Weighted clusters for the spin-1/2 J–Q model on the square-octagon lattice, J = (1, 0.8), Q = 5

Spins 1/2 sit on the infinite square-octagon lattice (4.8²). Its 2D cell has four sites (A1 to A4), and A4(0,−1) is A4 shifted by (0,−1) cells. Each cell's six bonds form two symmetry classes:
class 1, J₁ = 1: A1–A2, A1–A3, A2–A4, A3–A4 (making squares)
class 2, J₂ = 0.8: A1–A4(0,−1), A2–A3(1,0) (making dimers)
H = Σ J Sᵢ·Sⱼ − Q Σ R counts each bond once, with Q = 5 and ħ = 1. Each cell has a term R on the ring A1–A2–A4–A3. On a ring 1–2–3–4, R = Π₁₂Π₃₄ + Π₁₄Π₂₃, with the singlet projector Πᵢⱼ = 1/4 − Sᵢ·Sⱼ. Bound the ground-state energy per site, e.

Bounds are rounded outwards (lower ones down, upper ones up). Gaps and percentages come from the printed numbers.

Let c₁, c₂ be the means of ⟨S·S⟩ over each class and r that of ⟨R⟩ over the rings. Then e = c₁ + 0.4 c₂ − 1.25 r. One bond has S·S = −3/4, 1/4 at total spin 0, 1, with levels −0.75, 0.25 in class 1; −0.6, 0.2 in class 2. R lies between 0 and 3/2. Term by term, e ≥ −0.75 − (1/2) × 0.6 − (1/4) × 7.5 = −2.9250.

Any state bounds e from above. These repeat a unit along the given cell vectors, perhaps with commuting or disjoint gates on top, so that interval arithmetic can evaluate them on the infinite lattice.
optimized unit | repeated by | e ≤
eight unentangled spins | (1,1) (1,−1) | −0.975 + 10⁻⁶
one 16-site cluster | (2,0) (0,2) | −2.3767
one 16-site cluster joined by four 4-site gates | (2,0) (0,2) | −2.3776

For Anderson's cluster bound, spread one cell's total couplings, 4 for c₁, 1.6 for c₂ and −5 for r, over the matching terms in a cluster, to make an operator W. Averaged over its symmetry copies, ⟨W⟩ = 4e in the ground state, so e ≥ λ/4 for its lowest eigenvalue λ. The weights can be tuned, and other terms added with weights that cancel over equivalent places, since neither changes that average. These are five of 44 clusters tried with tuned weights, each the best trade-off of bound and simplicity in its size range:
I, A1 with its three neighbours and two further sites: A1, A4(0,−1), A2, A3, A4, A1(0,1)
II, a class-1 square with its four neighbours: A1, A2, A4, A3, A1(0,1), A2(−1,0), A3(1,0), A4(0,−1)
III, A1 with its three neighbours and six further sites: A1, A4(0,−1), A2, A3, A4, A1(0,1), A2(−1,0), A3(1,0), A2(0,−1), A3(0,−1)
IV, a class-2 bond with its four neighbours and six further sites: A1, A4(0,−1), A2, A3, A2(0,−1), A3(0,−1), A4, A1(0,−1), A2(−1,0), A3(1,0), A2(−1,−1), A3(1,−1)
V, a class-1 square with its four neighbours and eight further sites: A1, A2, A4, A3, A1(0,1), A2(−1,0), A3(1,0), A4(0,−1), A1(1,0), A1(−1,0), A2(0,1), A2(0,−1), A3(0,1), A3(0,−1), A4(1,0), A4(−1,0)

The table has certified lower bounds on e, with the number of free weights in brackets. The gap is from a row's best bound to the best trial state's energy, relative to 2.2214, that state's depth below the infinite-temperature energy −0.15625.
cluster | sites | bonds by class | equal weights | tuned weights | added pair terms | added four-site terms | gap | seconds
I | 6 | 4+2 | −2.3832 | none free | −2.3823 (1) | none free | 0.21% | <0.1
II | 8 | 4+4 | −2.3823 | none free | none free | none free | 0.21% | 0.1
III | 10 | 6+4 | −2.3809 | −2.3804 (4) | −2.3792 (14) | −2.3792 (98) | 0.072% | 0.8
IV | 12 | 8+5 | −2.3809 | −2.3800 (2) | −2.3791 (7) | −2.3790 (28) | 0.063% | 0.7
V | 16 | 12+4 | −2.3792 | −2.3791 (1) | −2.3787 (4) | not run | 0.050% | 22

Number the sites of I from 1 to 6. Each row's terms share its weight evenly.
for | terms | weight
c₁ | 1–3, 1–4, 3–5, 4–5 | 4
c₂ | 1–2, 5–6 | 1.6
r | 1–3–5–4 | −5
For total Sᶻ = 0, 1, 2, 3, W's lowest levels are −9.5324, −9.5324, −0.8718, 1.4000. Interval Cholesky factorization proves W ≥ −9.5325, so e ≥ −2.3832.

That optimum still tells apart operators that the lattice makes equivalent. Added terms equalize the set below.
added terms | mean beforehand | weight
S·S on 1–5 | 0.249 | −8.66
S·S on 3–4 | 0.250 | 8.66
The three earlier weights are now 4, 1.6, −5. With this rounding, W ≥ −9.5292, so e ≥ −2.3823, a gain of 0.0009.

The best lower bound is the table's entry for V with added pair terms, whose certificate isn't printed. So −2.3787 ≤ e ≤ −2.3776. Diagonalizing 20 sites with periods (2,−3) (1,1) gives an uncertified −2.3802, which the lower bound rules out for the infinite lattice.

Retuning cluster IV, without added terms, at other values of Q gives these bounds, beside its uncertified means:
Q | e ≥ | c₁ | c₂ | r
2 | −1.2609 | −0.50 | −0.06 | 1.48
3 | −1.6328 | −0.50 | −0.04 | 1.49
4 | −2.0061 | −0.50 | −0.03 | 1.49
6 | −2.7542 | −0.50 | −0.02 | 1.50
7 | −3.1287 | −0.50 | −0.02 | 1.50
9 | −3.8779 | −0.50 | −0.01 | 1.50
Used as a trial state at another Q, the original ground state has energy e + (−0.25 r)(Q − 5), which can't be below that row's bound. Since e ≤ −2.3776, Q = 3 gives r ≥ (−1.6328 + 2.3776)/0.5 ≥ 1.489.